Delsarte–Yudin bounds for 91 pure states on ℂP³ with the frame potential (1 − r²)^(5/2)

N = 91 pure states of a system with 4 levels act as classical particles. Unit vectors x and y have the distance r = √(1 − |⟨x,y⟩|²). The energy E sums (1 − r²)^(5/2) over all 4095 pairs, and E₀ is its minimum. Particles may coincide.

Bounds are rounded outwards (lower ones down, upper ones up). Gaps and the slack on the trial come from the printed bounds.

With t = |⟨x,y⟩|², a pair has f(t) = t^(5/2). The zonal polynomials of ℂP³ are P₁ = (4t − 1)/3, P₂ = (15t² − 10t + 1)/6, P₃ = (56t³ − 63t² + 18t − 1)/10, P₄ = (210t⁴ − 336t³ + 168t² − 28t + 1)/15, P₅ = (792t⁵ − 1650t⁴ + 1200t³ − 360t² + 40t − 1)/21, … By the addition theorem, each structure factor S_k = 1 + (2/91) Σ_pairs P_k(t) is a sum of squares. For h = Σ c_k P_k,
E = 4140.5 c₀ − 45.5 h(1) + Σ_pairs (f − h) + 45.5 Σ_(k≥1) c_k S_k,
so E₀ ≥ 4140.5 c₀ − 45.5 h(1) if h ≤ f and c₁, c₂, … ≥ 0. Numerically f = 0.0693 + 0.400 P₁ + 0.448 P₂ + 0.0940 P₃ − 0.0136 P₄ + 0.00450 P₅ − 0.00201 P₆ + … The negative P₄ term rules out h = f.

Linear programs find h, and interval arithmetic proves h ≤ f. The dual optimum (uncertified) gives a particle w partners at each contact point t, and its first negative S_k shows the least degree worth trying next.
degree | t (w) with w ≥ 0.01 | f(t) | lower bound | next S_k ≤ −0.002 (k ≤ 14) | seconds
1 | 0.242 (90) | 0.029 | 117 | S₂ = −7.1 | 0.04
2 | 0 (31.6), 0.372 (58.4) | 0, 0.084 | 224.9 | S₃ = −3.0 | 0.03
3 | 0 (27.3), 0.333 (61.4), 1 (1.3) | 0, 0.064, 1 | 237.30 | – | 0.04

The best of 213 descents puts the particles on 51 sites, to within r = 0.02: 40 sites holding 2 and 11 sites holding 1. Between sites t runs from 9×10⁻⁸ to 0.705. Its S_k start 0.00012, 0.00097, 0.020, 4.6, 0.29, 2.3. Its verified energy gives 237.30 ≤ E₀ ≤ 238.41. Random positions average 283.64, so the correlation energy (the amount that the upper bound saves) is 45.23. Relative to the correlation energy, the gap is 268% at degree 1, 30% at 2 and 2.5% at 3.

A short certificate is exactly
h = 0.06828 + 0.3978 P₁ + 0.4414 P₂ + 0.0925 P₃,
with h ≤ f proved on 12 subintervals. It has h(1) = 0.99998 against f(1) = 1, so E₀ ≥ 237.21. Its slack on the trial is 1.20. From unrounded values, the S_k supply 8.9% of that, including S₃ (7.1%). The table shares out the rest, assigning the trial's pairs to the nearest local minimum of f − h.
t | P₁, P₂, P₃ | f | h | pairs | share of slack
0 | −0.333, 0.167, −0.1 | 0 | −3×10⁻⁶ | 1295 | 32.8%
0.333 | 0.111, −0.111, 0.008 | 0.06399 | 0.06396 | 2752 | 55.5%
1 | 1, 1, 1 | 1.00000 | 0.99998 | 48 | 2.8%

The same h gives E₀ ≥ 0.03414N² − 0.49999N for every N.
N | lower | trial's sites × occupancy | upper
89 | 225.92 | 40×2 + 9×1 | 226.95
90 | 231.53 | 40×2 + 10×1 | 232.62
91 | 237.21 | 40×2 + 11×1 | 238.41
92 | 242.96 | 40×2 + 12×1 | 244.18
93 | 248.77 | 40×2 + 13×1 | 250.11

Must particles come close? If all pairs have r ≥ r₀, h ≤ f is only needed there, and degree 14 gives E ≥ 237.85 for r₀ = 0.2, E ≥ 238.39 for r₀ = 0.3 and E ≥ 238.95 for r₀ = 0.4. The last exceeds the upper bound, so every ground state has a pair with r < 0.4.